Two equal rooms joined by two doors

The hard box 0 < x < 16, 0 < y < 7 has a thin hard wall at x = 8, open for 0 < y < 1 and 4 < y < 6. Bound the lowest levels of the continuum −∇².

Bounds, including those on the lowest level's shift, are rounded outwards (lower ones down, upper ones up). Gaps and the shift come from the printed numbers.

Without the wall, the first levels are 305π²/12544 = 0.2400 and 113π²/3136 = 0.355633. With the doors shut, the first is 113π²/3136 = 0.355633. At energy E, the mode sin qy with q = mπ/7 has κ = √(q² − E), and with unit value at the wall and zero at both ends, its slope drops there by D = 2κ coth 8κ.

Weinstein's method lowers the levels by relaxing ψ = 0 on the wall to the single condition ∫gψ dy = 0. Take g = 1 on (1, 1.25), 3 on (1.25, 3.75), 12 on (3.75, 4), 7 on (6, 6.25) and 1 on (6.25, 7), so that G = ∫g sin qy dy = [cos(q) + 2 cos(5q/4) + 9 cos(15q/4) − 12 cos(4q) + 7 cos(6q) − 6 cos(25q/4) − cos(7q)]/q. At E = 0.342:

m | κ | D | G | G²/D ≤
1 | 0.374939i | −5.242 | 10.280 | −20.15
2 | 0.6809 | 1.362 | 2.453 | 4.42
3 | 1.213 | 2.426 | −1.394 | 0.81
4 | 1.6973 | 3.395 | −2.638 | 2.05
5 | 2.1665 | 4.333 | 3.656 | 3.09
6 | 2.6285 | 5.257 | −4.427 | 3.73
7 | 3.0867 | 6.173 | −1.366 | 0.31
8 | 3.5424 | 7.085 | 1.402 | 0.28
9 | 3.9966 | 7.993 | 0.651 | 0.06
10 | 4.4497 | 8.899 | −1.505 | 0.26

The later terms add at most 4.81, for a total of at most −0.33. A negative total means that the constraint removes the one level below E, so λ₁ ≥ 0.342. From above, let ψ solve −∇²ψ = Eψ in each room. Across the doors it is piecewise linear, with 0 at the ends and 1 at 0.5, 6 at 4.5, 6 at 5 and 5 at 5.5. Its transform is F = [4 sin(q/2) − 2 sin(q) − 12 sin(4q) + 12 sin(9q/2) + 2 sin(5q) + 8 sin(11q/2) − 10 sin(6q)]/q². At E = 0.346:

m | κ | D | F | F²D ≤
1 | 0.380236i | −7.602 | 6.690 | −340.2
2 | 0.6780 | 1.356 | −7.366 | 73.6
3 | 1.211 | 2.422 | 3.079 | 23.0
4 | 1.696 | 3.392 | 3.302 | 37.0
5 | 2.1655 | 4.331 | −4.408 | 84.2
6 | 2.628 | 5.256 | 2.990 | 47.0
7 | 3.086 | 6.172 | 0.811 | 4.1
8 | 3.542 | 7.084 | −0.914 | 6.0
9 | 3.996 | 7.992 | 0.667 | 3.6
10 | 4.4493 | 8.899 | 0.599 | 3.2

The later terms add at most 36.5, for a total of at most −22. This has the sign of ∫|∇ψ|² − Eψ², so λ₁ ≤ 0.346. With several functions of each kind the sums become matrices, whose negative eigenvalues count the levels. The first row below starts afresh, with a constant g on each piece of wall and a single hat function in each door, and later rows subdivide these, most finely near the wall's tips. Levels that the first row already fixes to within 0.05% are left out.

functions g, ψ | λ₁ | λ₃ | λ₅ | λ₁'s gap/shift | time
2, 2 | 0.336 to 0.348 | 0.709 to 0.778 | 0.924 to 0.948 | 101% | 0.1 s
9, 7 | 0.3429 to 0.3446 | 0.7562 to 0.7642 | 0.9429 to 0.9448 | 14% | 0.2 s
18, 14 | 0.34353 to 0.34394 | 0.7592 to 0.7613 | 0.9436 to 0.9442 | 3.5% | 0.3 s
37, 31 | 0.343716 to 0.343751 | 0.7601 to 0.7604 | 0.9439 to 0.9440 | 0.29% | 0.4 s

The shift of λ₁ from the shut room is 0.01188 to 0.01192, and the table divides by the first. This shift is also the splitting from the lowest odd state, since that ignores the doors.